The electron repulsion of HGeCl from energy bounds alone

HGeCl lies in the yz plane, with z pointing from Ge to Cl and H on the +y side. It has Ge–H = 1.61 Å, Ge–Cl = 2.21 Å and ∠HGeCl = 95°. Ĥ is the Coulomb Hamiltonian of 12 electrons (38 more are frozen) in 9 orbitals: 15a′² 16a′² 17a′² 6a″² 18a′² 19a′² of Hartree–Fock (RHF) in cc-pVDZ, and the 3 virtual combinations closest to the STO-3G space. Its rounded integrals define a finite-basis problem, not the continuum one. Energies are in mEh, with totals counted from E(RHF) = −2535.436 Eh. The Fock levels are 15a′ −1070 (91% on Cl), 16a′ −674 (61% on Ge), 17a′ −494 (58% on Cl), 6a″ −458 (95% on Cl), 18a′ −455 (83% on Cl), 19a′ −355 (62% on Ge), 7a″ 74 (95% on Ge), 20a′ 231 (75% on Ge) and 21a′ 374 (56% on Ge). Percentages are uncertified weights of orbitals on atoms and, below, of vectors in excitations i → a of the RHF determinant (only the largest are listed).

ψ is the lowest of 1316 ¹A′ states (in Cs), and A is the electron repulsion, Σ1/r_ij over pairs of the 12 active electrons (in Eh). Operators are projected on these states. Enclose ⟨A⟩ in ψ from the concavity of the lowest energy of Ĥ + λA, using a sharp floor under the second level and these trial states, found anew at each λ in fixed orbitals: configuration interaction truncated by excitation rank. Bounds are rounded outwards. Widths are taken from the printed bounds; other table entries, intermediate steps and diagnostics use unrounded values.

As exceptions, the worked example's bounds on ⟨A⟩, its δ, each λ* and ratios quoted in the text come from the printed numbers. The Ritz bound U is rounded up, and Temple's L down.

The RHF value is 21.4. A's spectrum lies between A₋ = 18.59 and A₊ = 24.29. With ψ as a trial state, the lowest ¹A′ level of Ĥ + λ(A − 21.35) obeys E₀(λ) ≤ E₀(0) + λ(⟨A⟩ − 21.35). So ⟨A⟩ is enclosed by a Ritz bound U ≥ E₀(0) and Temple's L = E − σ²/(β − E) ≤ E₀(±λ), where E and σ are a trial state's mean energy and spread. β is the second level (at λ = 0, 82% 6a″ → 7a″) rounded down, and is proved by an untimed Cholesky factorization after lifting the lowest state. λ is in mEh per Eh.

CISDT (396 functions) has U = −41.27. At λ = 100, L = −63.681 − 51.092²/(160 + 63.681) ≈ −75.36, so ⟨A⟩ ≥ 21.35 + (−75.36 + 41.27)/100 ≈ 21.00. At λ = −50, L = −40.235 − 38.899²/(246 + 40.235) ≈ −45.53, so ⟨A⟩ ≤ 21.35 + (−41.27 + 45.53)/50 ≈ 21.44.
λ | E | σ | β | L | ⟨A⟩
−200 | −82.16 | 25.1 | 136 | −85.05 | ≤ 21.57
−100 | −46.42 | 34.1 | 220 | −50.79 | ≤ 21.45
−50 | −40.24 | 38.9 | 246 | −45.53 | ≤ 21.44
−20 | −40.02 | 41.6 | 235 | −46.33 | ≤ 21.61
−10 | −40.51 | 42.5 | 229 | −47.22 | ≤ 21.95
0 | −41.28 | 43.4 | 224 | −48.38 | –
20 | −43.64 | 45.1 | 212 | −51.58 | ≥ 20.83
50 | −49.20 | 47.4 | 193 | −58.49 | ≥ 21.00
100 | −63.68 | 51.1 | 160 | −75.36 | ≥ 21.00
200 | −111.25 | 57.9 | 85 | −128.33 | ≥ 20.91
500 | −382.01 | 88.3 | −181 | −420.84 | ≥ 20.59

Summed over excited states, the uncertified curvature −E₀″(0) is χ = 2×0.168²/266 (82% 6a″ → 7a″) + 2×0.194²/315 (74% 19a′ → 20a′) + 2×0.558²/474 (45% 17a′ → 20a′) + 2×0.318²/552 (65% 18a′ → 21a′) + … ≈ 0.00274. If the uncertainty δ = U − L(0) = 7.11 and χ stayed constant, ±λ would give a width of 2δ/λ + χλ, which is least, 0.39, at λ* = √(14.22/0.00274) ≈ 72. Of the actual 0.44, rounding aside, about 48% comes from curvature, 45% from the errors of L and the rest from the error of U.

For each trial space, trying round λ in a range set by λ*, the excitation gap and A's spread, and with the width in units of 0.0945, the distance from RHF's 21.3504 to the uncertified true 21.2559:
trial | dimension | ms each | δ | λ* | best λ tried | lower | upper | width
RHF | 1 | <0.1 | 190 | 370 | ±100 | A₋ | 23.3 | 50
CISD | 106 | 1 | 12 | 94 | ±100 | 20.91 | 21.52 | 6.5
CISDT | 396 | 12 | 7.1 | 72 | 100, −50 | 21.00 | 21.44 | 4.7
CISDTQ | 891 | 110 | 0.22 | 13 | ±10 | 21.219 | 21.291 | 0.76
CISDTQ5 | 1216 | 250 | 0.049 | 6.0 | ±5 | 21.238 | 21.273 | 0.37

From CISDT to CISDTQ5, δ shrinks 140-fold and the width 13-fold. The RHF value, 21.3504, is first excluded by CISDTQ, and CISDTQ5 proves that correlation in this space lowers ⟨A⟩ by 0.077 to 0.113 Eh.

Varying Ge–Cl, with new orbitals, CISDTQ5 gives:
Ge–Cl | RHF value | β − U | δ | λ | lower | upper
1.90 Å | 22.151 | 341 | 0.026 | ±5 | 22.064 | 22.087
2.21 Å | 21.35 | 266 | 0.049 | ±5 | 21.238 | 21.273
2.60 Å | 20.52 | 197 | 0.090 | ±10 | 20.366 | 20.419
3.00 Å | 19.842 | 151 | 0.13 | ±10 | 19.639 | 19.710
3.50 Å | 19.178 | 109 | 0.18 | ±10 | 18.91 | 19.02

So ⟨A⟩ falls at each step from 1.90 Å to 3.50 Å.